Delsarte–Yudin and Cohn–Woo three-point bounds for 23 particles on the sphere S³ with the Yukawa repulsion exp(−1.5r)/r

N = 23 classical particles lie on the unit sphere in ℝ⁴, and r is the chord between two. The energy E sums exp(−1.5r)/r over all 253 pairs, and E₀ is its minimum.

Bounds are rounded outwards (lower ones down, upper ones up). The percentages that pairs and triples leave or close come from the printed bounds, and shares of the slack are rounded so that they add up.

Write exp(−1.5r)/r as f(t), with t = x·y = 1 − r²/2. The zonal polynomials of S³ are P₁ = t, P₂ = (4t² − 1)/3, P₃ = 2t³ − t, P₄ = (16t⁴ − 12t² + 1)/5, P₅ = (16t⁵ − 16t³ + 3t)/3, P₆ = (64t⁶ − 80t⁴ + 24t² − 1)/7, … By the addition theorem, each structure factor S_k = 1 + (2/23) Σ_pairs P_k(t) is a sum of squares. For h = Σ c_k P_k,
E = 264.5 c₀ − 11.5 h(1) + Σ_pairs (f − h) + 11.5 Σ_(k≥1) c_k S_k,
so E₀ ≥ 264.5 c₀ − 11.5 h(1) if h ≤ f and c₁, c₂, … ≥ 0.

Where should h touch f? The uniform moments are ⟨t^j⟩ = 0, 1/4, 0, 1/8, 0, 5/64, … If S₁ to S_m vanished, a particle's 22 partners would have Σ t^j = 23⟨t^j⟩ − 1 = −1, 19/4, −1, 15/8, −1, 51/64, … up to j = m. Rule m, the Gauss or Radau quadrature for these sums, puts w partners at each root t of a polynomial. As f's derivatives are nonnegative, its Hermite interpolant there is an h ≤ f. Each has c_k ≥ 0, and proves E₀ ≥ 11.5 Σ w f. The last column is the rule's own 1 + Σ w P_(m+1)(t), which no real configuration can make negative. All entries are calculated from the unrounded t and w.
m | polynomial | t (w) | f(t) | lower bound | S_(m+1)
1 | 22t + 1 | −1/22 (22) | 0.07904 | 19.99 | −6.3
2 | (t + 1)(28t − 5) | −1 (4.18), 5/28 (17.82) | 0.02489, 0.1141 | 24.57 | −6.2
3 | 24t² + 4t − 5 | −0.547 (10.1), 0.381 (11.9) | 0.04062, 0.1692 | 27.87 | −2.3
4 | (t + 1)(30t² − 2t − 5) | −1 (1.28), −0.376 (10.87), 0.443 (9.86) | 0.02489, 0.05004, 0.1945 | 28.666 | −1.0
5 | 18t³ + 12t² − 5t − 2 | −0.840 (2.8), −0.287 (10.01), 0.461 (9.18) | 0.02934, 0.05615, 0.2027 | 28.819 | 2.6
At m = 6, the rule has a root outside (−1, 1). Rule 5 has S₇ = 3.4, S₈ = −0.98, S₉ = 0, S₁₀ = 1.5, S₁₁ = 0.90. Imposing S_k ≥ 0 up to k = 20 gives 28.837.

For an explicit h of degree 5, round the nodes to −0.85, −0.85, −0.3, −0.3, 0.45, 0.45 (doubled where h is tangent). Calculated unrounded and shown to 5 decimals, f's divided differences are
order 0: 0.02903, 0.02903, 0.05522, 0.05522, 0.19773, 0.19773
order 1: 0.03048, 0.04762, 0.07261, 0.19001, 0.46254
order 2: 0.03116, 0.04543, 0.15654, 0.36337
order 3: 0.02595, 0.08547, 0.27578
order 4: 0.04578, 0.1464
order 5: 0.07739
h = 0.02903 + 0.03048(t + 0.85) + 0.03116(t + 0.85)² + 0.02595(t + 0.85)²(t + 0.3) + 0.04578(t + 0.85)²(t + 0.3)² + 0.07739(t + 0.85)²(t + 0.3)²(t − 0.45)
= 0.08379 + 0.12689t + 0.14852t² + 0.19297t³ + 0.18896t⁴ + 0.07739t⁵
= 0.14454 + 0.24756 P₁ + 0.21768 P₂ + 0.13518 P₃ + 0.05905 P₄ + 0.01451 P₅.
Here f − h = (t + 0.85)²(t + 0.3)²(t − 0.45)² f⁽⁶⁾(ξ)/720 ≥ 0, h(1) = 0.8185 and E₀ ≥ 28.81.

Could real particles follow rule 5? Call its shells A, B, C. The polynomials ℓ_a = Σ ℓ_ak P_k that are 1 on shell a and 0 on the others are 0.1638 − 0.2411 P₁ + 1.0437 P₂, 0.331 − 0.9181 P₁ − 1.815 P₂, 0.5052 + 1.1592 P₁ + 0.7713 P₂. Sums of their products would be uniform averages, so a pair in shell c, at t, would carry 23 Σ ℓ_ak ℓ_bk P_k(t)/n_k − ℓ_a(1)δ_bc − ℓ_b(1)δ_ac triangles with the other sides a and b, where n_k = 1, 4, 9 counts harmonics. The table uses the unrounded t and ℓ, and takes each triangle on one of its sides.
ab on c | Gram determinant | count
AA on A | −2.301 | 0.094
AB on A | −0.899 | −0.359
AC on A | 0.027 | 2.066
BB on A | −0.009 | 3.561
BC on A | 0.222 | 6.813
CC on A | −0.486 | 0.305
BB on B | 0.705 | 4.052
BC on B | 0.699 | 3.967
CC on B | 0.372 | 3.312
CC on C | 0.559 | 4.48
The count is negative for AB on A. The count is positive, although a negative determinant forbids the triangle, for AA on A, BB on A and CC on A.

For three distinct particles x, y, z let u = x·y, v = x·z, p = y·z − uv and q = (1 − u²)(1 − v²). The zonal polynomials of the azimuths about x become Q₀ = 1, Q₁ = p, Q₂ = (3p² − q)/2, Q₃ = (5p³ − 3pq)/2, Q₄ = (35p⁴ − 30p²q + 3q²)/8, Q₅ = (63p⁵ − 70p³q + 15pq²)/8, … Averaged over triples, M_k[i, j] = 21⟨u^i v^j Q_k⟩ + ⟨u^(i+j) (1 − u²)^k⟩ is positive semidefinite, by the same addition theorem, and the Gram determinant requires q ≥ p². A semidefinite program adds this up to total degree D, and interval arithmetic verifies its bound.
D | moments | nearest shells t (w) with w > 0.06, uncertified | lower bound | seconds
10 | 66 | …, −0.91 (1.3), −0.5 (5.3), −0.17 (6.3), 0.46 (8.6), 0.55 (0.3) | 28.859 | 0.8
12 | 101 | …, −0.54 (4.1), −0.24 (6.3), −0.0007 (1.2), 0.43 (5.3), 0.51 (3.6) | 28.892 | 1.0
14 | 146 | …, −0.4 (5.1), −0.13 (4.4), 0.3 (1.1), 0.48 (7.9), 0.61 (0.1) | 28.9029 | 3.3
16 | 203 | …, −0.48 (5.6), −0.21 (3.8), −0.01 (2.1), 0.43 (4.4), 0.51 (4.3) | 28.9163 | 23

The best of 1000 numerical descents has, numerically, 6 kinds of site (6 + 6 + 3 + 3 + 3 + 2), with t from −0.999 to 0.576. Its verified energy gives 28.9163 ≤ E₀ ≤ 28.9933. Random positions average 46.91, so the correlation energy (the amount that the upper bound saves) is 17.92. Pairs alone leave 0.87% of the correlation energy. Triples close 14.1% of that at D = 10, 35.2% at D = 12, 42.2% at D = 14 and 50.7% at D = 16, leaving 0.43%.

At D = 12 the gain over pairs (uncertified) falls to 94% without M₀, 4% without M₁, 44% without M₂, 66% without M₃ and 90% without M₄. It stays above 95% without any one of q ≥ p² and M₅. These tests don't cover the other constraints. At D = 16, S₁ to S₉ are 0, 0.00074, 0, 0.0030, 0.099, 3.1, 1.5, 0.81, 0.15 in the relaxed optimum (where 0 means under 10⁻⁴) and 1.9×10⁻⁶, 0.0014, 0.013, 0.012, 0.21, 2.8, 1.7, 0.47, 0.39 in the trial. On the trial, the certificate's slack comes from penalized triangles (25%), M₄ (21%), M₃ (18%), M₂ (12%), M₀ (9%), M₁ (8%) and smaller terms (7%). No pair's slack can exceed the gap, so interval bounds on it show that a ground state has every r ≥ 0.41.